Three charges, L = 1 with even parity, symmetric: from a local energy fitted at a few configurations to a proof

Particles 1, 2 and 3 move with masses 1, 1 and 4 and charges −1, −1 and 2, and their centre of mass is at rest. The distances of 1 and 2 from 3 are a and b, and from each other u. Throughout, ∇² stands for Σ∇ᵢ²/mᵢ and ∇f·∇g for Σ∇ᵢf·∇ᵢg/mᵢ, summed over the moving particles. E is the lowest level with orbital angular momentum 1 and even parity whose spatial wave function is symmetric in 1 and 2. In units with ħ = 1, in which the Coulomb energy of unit charges at unit distance is 1,
  H = −∇²/2 + V, with V = −2/a − 2/b + 1/u.
A large variational calculation gives E ≈ −0.463999 (computed), and the continuum for this symmetry starts at −0.4 (the symmetry rules out s orbitals). The task is to prove a lower bound without a basis set.

Use Hylleraas's coordinates s = a + b, t = a − b and u. Let p = ab, and let c = (a² + b² − u²)/(2ab) be the cosine of the angle at 3. So V = 1/u − 2s/p, and the configurations are |t| ≤ u ≤ s. The Cartesian coordinates x₁, y₁, x₂, y₂ are measured from 3. The lowest state with angular momentum 0 about the z axis is unique and has no nodes beyond those that its symmetry forces, so it is χ times a function of s, t and u that is even in t, where χ = (x₁y₂ − y₁x₂)st. As ∇²χ = 0, ∇²(χf) = χΔf, where Δf = ∇²f + 2∇χ·∇f/χ. Then
  |∇s|² = 5/2 + c/2, |∇t|² = 5/2 − c/2, |∇u|² = 2, ∇s·∇t = 0, ∇s·∇u = s(1 − c)/u, ∇t·∇u = t(1 + c)/u, Δs = 5/s + 5s/p + c/s, Δt = 5/t − 5t/p − c/t, Δu = 12/u.

The local energy of φ = χ exp(−S) is
  W = Hφ/φ = V + ΔS/2 − |∇S|²/2.
For any state ψ of this form, integration by parts gives ⟨ψ|H − W|ψ⟩ = ∫|∇ψ − ψ∇φ/φ|²/2 ≥ 0, so E ≥ inf W (Barta's inequality). Here S must be finite inside the region. It may have cusps, but no kink across a surface, which would add a delta function to W. It is easy to choose the coefficients that maximize the lowest W on a sample of configurations, but that proves nothing, since the optimum tends to push W down wherever it is not sampled. So minimize W numerically to find a counterexample, a simple configuration where W is lower, add it to the sample, and optimize again. The coefficients are rounded one at a time, optimizing the rest again. Rounding can lower W a little. The final bound is a round number just below inf W, and its gap to E comes from the printed numbers. Where W can diverge, the constraint is that its leading coefficient is not negative. Limits are for ε → 0⁺.

Take S = αs + βu + γt²/s + δ ln(5 + s), for which
  W = 5(α + 3γ)/(2s) + (6β + 1)/u − β² + (5α − 4)s/(2p) − 2βγt²(1 + c)/(su) − 15γt²/(2sp) + (α − 3γ)c/(2s) − 5γ²t²/s² + γ²t²c/s² + 5δ/(2s(5 + s)) + 5δs/(2p(5 + s)) + δc/(2s(5 + s)) − 5δ/(4(5 + s)²) − δc/(4(5 + s)²) − 5(α − γt²/s² + δ/(5 + s))²/4 − βs(1 − c)(α − γt²/s² + δ/(5 + s))/u − c(α − γt²/s² + δ/(5 + s))²/4.
The last two terms of S were picked by scanning about 40 simple ones, with constants sized from the variational wave function. That scan already optimized S over all configurations, and proved E ≥ −0.515 with
  S = 0.43s + 0.05u − 0.124t²/s + 2.6 ln(5 + s).
Here the coefficients are found again from a sample, and the known optimum's gap to E sets how finely to round, and when to stop.

Begin with a sample of typical configurations, drawn at random from the variational wave function and moved to the nearest points of a coarse grid:
  s = 12.5, t = 5, u = 10 (98° apart as seen from 3): W ≈ −0.6619 + 1.147α + 0.6β + 0.16γ + 0.06156δ − (1.102α + 0.6482β − 0.1763γ + 0.06297δ)² − (0.7615β + 0.2251γ)² − (0.8787γ)²
  s = 20, t = 15, u = 15 (in line on the same side of 3): W ≈ −0.8476 + 1.293α + 0.4β − 1.629γ + 0.04931δ − (1.225α − 0.6889γ + 0.04899δ)² − (β + 1.5γ)²
  s = 12.5, t = 2.5, u = 12.5 (in line on opposite sides of 3): W ≈ −0.587 + 0.993α + 0.48β + 0.62γ + 0.0535δ − (α + β − 0.04γ + 0.0571δ)² − (0.49γ)²
  s = 25, t = 15, u = 20 (83° apart as seen from 3): W ≈ −0.45 + 0.7275α + 0.3β − 0.3825γ + 0.02283δ − (1.132α + 0.4831β − 0.4075γ + 0.03773δ)² − (0.8755β + 0.5782γ)² − (1.192γ)²
  s = 13.5, t = 10, u = 11 (61° apart as seen from 3): W ≈ −1.22 + 1.84α + 0.545β − 2.2γ + 0.0957δ − (1.17α + 0.267β − 0.643γ + 0.0633δ)² − (0.964β + 1.04γ)² − (1.18γ)²

Round 1. The best coefficients for the sample are about δ = −1.9, γ = −0.16, β = 0.046 and α = 0.556, and the lowest W in it is then −0.469.
A counterexample is s = ε, t = 0, u = ε (both at 3, in line on opposite sides of 3), where
  εW → 12α + 6β + 9γ + 2.4δ − 7.
With these coefficients that is −6.1, so W → −∞. Add it to the sample.

Round 2. The best coefficients for the sample are about δ = 1.1, γ = −0.14, β = 0.057 and α = 0.45, and the lowest W in it is then −0.476.
A counterexample is s = 1, t = 0, u = 1 (in line on opposite sides of 3), where
  W ≈ −7 + 12α + 6β + 9γ + 1.972δ − (α + β + 0.1667δ)².
With these coefficients that is −0.825. Add it to the sample.

Round 3. The best coefficients for the sample are about δ = 1.5, γ = −0.14, β = 0.056 and α = 0.43, and the lowest W in it is then −0.478.
A counterexample is s = 3, t = 0, u = 3 (in line on opposite sides of 3), where
  W ≈ −2.3333 + 4α + 2β + 3γ + 0.48438δ − (α + β + 0.125δ)².
With these coefficients that is −0.648. Add it to the sample.

Round 4. The best coefficients for the sample are about δ = 2, γ = −0.13, β = 0.063 and α = 0.424, and the lowest W in it is then −0.481.
A counterexample is s = 5, t = 0, u = 5 (in line on opposite sides of 3), where
  W ≈ −1.4 + 2.4α + 1.2β + 1.8γ + 0.23δ − (α + β + 0.1δ)².
With these coefficients that is −0.553. Add it to the sample.

Round 5. The best coefficients for the sample are about δ = 2.7, γ = −0.12, β = 0.069 and α = 0.411, and the lowest W in it is then −0.488.
A counterexample is s = 1/ε + ε, t = 1/ε, u = 1/ε (particle 2 at 3, particle 1 far away, in line on the same side of 3), where
  εW → 5α − 15γ − 4.
With these coefficients that is −0.15, so W → −∞. Add it to the sample.

Round 6. The best coefficients for the sample are about δ = 2.3, γ = −0.12, β = 0.074 and α = 0.443, and the lowest W in it is then −0.493.
A counterexample is s = 7, t = 0, u = 7 (in line on opposite sides of 3), where
  W ≈ −1 + 1.714α + 0.8571β + 1.286γ + 0.1359δ − (α + β + 0.08333δ)².
With these coefficients that is −0.521. Add it to the sample.

Round 7. The best coefficients for the sample are about δ = 0.76, γ = −0.092, β = 0.094 and α = 0.526, and the lowest W in it is then −0.500.
A counterexample is s = 1/ε + 10, t = 1/ε, u = 1/ε (particle 1 far away, in line on the same side of 3), where
  W → −3α²/2 + 3αγ − β² − 4βγ − 11γ²/2 + α/2 − 3γ/2 − 2/5.
With these coefficients that is −0.580. Add it to the sample.

Round 8. The best coefficients for the sample are about δ = 2.5, γ = −0.12, β = 0.055 and α = 0.44, and the lowest W in it is then −0.508.
No configuration is much lower now. With S = 0.44s + 0.055u − 0.12t²/s + 2.5 ln(5 + s), the inequality W ≥ −0.519, with its denominators cleared, was verified rigorously for all configurations by Bernstein subdivision. That proves E ≥ −0.519, which leaves a gap of 0.055 to the computed E. This bound is worse than the −0.515 that the scan had already proved. Without rounding, the lowest W in the sample could reach −0.507 (computed). So no coefficients can give more than about that, and the rest of the gap needs more terms.